Is there a complete gap above band 1 of a rectangular lattice with plane group p2mm?

An atom in the infinite continuum has H = −∇² + V with

V = −0.8 cos x − cos x cos y + 0.4 cos 2x.

The coordinates are the phases bᵢ·r of the cell's reciprocal basis, so ∇² = ∂x² + 2∂y², with energies in units of ħ²b₁²/2m. Reciprocal vectors G = (h, j) have integer entries, and |G|² = h² + 2j². Bound Δ = min E₂(k) − max E₁(k), over the whole Brillouin zone of the primitive cell.

Bounds are rounded outwards (lower ones down, upper ones up), and squared distances are rounded up. Percentages and bounds on Δ come from the printed numbers, unless marked “before rounding” or “by slope”.

Term by term V ≥ −(0.8×1 + 1×1 + 0.4×1) = −2.2, and subdividing the cell proves V ≥ v = −1.41. Treated as separate oscillators (uncertified), the wells give Δ ≈ 0.63.

well at (in units of π) | per primitive cell | V | curvatures κ | quanta √(2κ) | lowest level
(0, 0) | 1 | −1.40 | 0.200, 2.00 | 0.632, 2.00 | −0.08
(0.54, 1) | 2 | −0.41 | 0.250, 1.58 | 0.707, 1.78 | 0.83

Symmetry and time reversal leave 1/4 of the zone, a quadrilateral with corners Γ = (0, 0), X = (1/2, 0), Y = (0, 1/2) and S = (1/2, 1/2), where |k|² ≤ 3/4. Plane waves up to a cutoff give upper bounds. On the rest H(k) ≥ d(G) = (|G| − |k|max)² − 1.41. If every d exceeds 0.9, subtracting Σ V|G⟩⟨G|V/(d − 0.9) over them (Schur) gives a lower matrix, whose levels below 0.9 are lower bounds at every k. Where a coarse search puts the edges, the two matrices give:

G² up to | waves | least d | E₁ at S | E₂ at X
4 | 11 | (√6 − 0.866)² − 1.41 ≈ 1.1 | [−0.750, 0.030] | [0.143, 0.417]
11 | 27 | (√12 − 0.866)² − 1.41 ≈ 5.3 | [−0.0061, −0.0020] | [0.40222, 0.40252]
22 | 51 | (√24 − 0.866)² − 1.41 ≈ 14.9 | [−0.004692, −0.004688] | [0.402351, 0.402354]

With 51 waves, the symmetry points and corners show that Δ ≤ 0.403 + 0.005 = 0.408:

k | levels for V = 0 | E₁ | E₂
Γ | 0, 1 (×2) | [−0.323, −0.322] | [0.722, 0.723]
X | 1/4 (×2) | [−0.274, −0.273] | [0.402, 0.403]
Y | 1/2 (×2) | [−0.028, −0.027] | [0.423, 0.424]
S | 3/4 (×4) | [−0.005, −0.004] | [0.565, 0.566]

In between, use that H(k) − |k|² is affine in k. Cut the domain into six cells and freeze the lowest state of each centre. Its energy is at least E₁ and convex in k, so the corners prove E₁ ≤ 0.111:

corners | top Ritz value there
Γ, (0, 1/4), (1/4, 1/4) | −0.309, −0.209, −0.172
Γ, X, (1/4, 1/4) | −0.273, −0.197, −0.184
(0, 1/4), Y, (1/4, 1/4) | −0.202, 0.077, −0.168
(1/4, 1/4), Y, S | −0.120, 0.064, 0.111
(1/4, 1/4), X, (1/2, 1/4) | −0.157, −0.252, −0.157
(1/4, 1/4), (1/2, 1/4), S | −0.148, −0.152, 0.108

For E₂, cut the domain afresh, and in each cell add to the lower matrix a large multiple of the projector on the centre's lowest state. That has rank one, so the least eigenvalue μ is still at most E₂. For any point c, μ − |k − c|² is concave in k, so its least value at the corners bounds the whole cell. With rounded entries this gives E₂ ≥ 0.330:

corners | μ there | c | squared distance to c | least difference
Γ, (0, 1/4), (1/4, 1/4) | 0.718, 0.803, 0.610 | (0.2, 0.2) | 0.120, 0.045, 0.008 | 0.598
Γ, X, (1/4, 1/4) | 0.681, 0.332, 0.629 | X | 0.250, 0, 0.188 | 0.332
(0, 1/4), Y, (1/4, 1/4) | 0.797, 0.330, 0.621 | Y | 0.125, 0, 0.188 | 0.330
(1/4, 1/4), Y, S | 0.620, 0.387, 0.518 | (0.12, 0.5) | 0.142, 0.015, 0.145 | 0.372
(1/4, 1/4), X, (1/2, 1/4) | 0.602, 0.392, 0.512 | (0.5, 0.01) | 0.178, 0.001, 0.116 | 0.391
(1/4, 1/4), (1/2, 1/4), S | 0.591, 0.514, 0.464 | (0.5, 0.42) | 0.121, 0.058, 0.013 | 0.451

Conversely, E₁ ≥ −0.004692 at S and E₂ ≤ 0.402354 at X, so Δ ≤ 0.407046. The slack is the distance to that, as a share of its size. Now bisect the worst cell repeatedly, each half keeping its parent's bound if that is better. Here the corner values and distances aren't rounded. For comparison, the last column uses only that √(E + 1.41) has slope at most 1 in k, with at least as many cells.

cells | max E₁ ≤ | min E₂ ≥ | Δ ≥ | slack | time | Δ ≥, by slope
2 + 2 | 0.223 | 0.250 | 0.027 | 93% | 7 ms | −1.871
6 + 6 | 0.111 | 0.330 | 0.219 | 46% | 28 ms | −0.833
24 + 24 | 0.011 | 0.401 | 0.390 | 4.2% | 0.1 s | −0.166
100 + 100 | −0.004681 | 0.402351 | 0.407032 | 0.0034% | 0.6 s | 0.222

So 0.407032 ≤ Δ ≤ 0.407046, and the gap is complete. Before rounding, the cutoff's uncertainty in the two levels behind the upper bound makes up 41% of this interval. Discarding the cells whose bounds rule them out puts the maximum within 0.013 of S and the minimum within 0.0028 of X, up to symmetry, so the gap is indirect. The oscillator estimate is about 1.5 times the gap.

The same proof at other depths gives:

V scaled by | max E₁ | min E₂ | Δ
0.25 | [0.579, 0.582] | [0.332, 0.333] | [−0.250, −0.246]
0.5 | [0.395, 0.396] | [0.383, 0.384] | [−0.013, −0.011]
0.75 | [0.200, 0.201] | [0.405, 0.406] | [0.204, 0.206]
1 | [−0.004692, −0.004681] | [0.402351, 0.402354] | [0.407032, 0.407046]

The gap opens between 0.5 and 0.75 times this depth.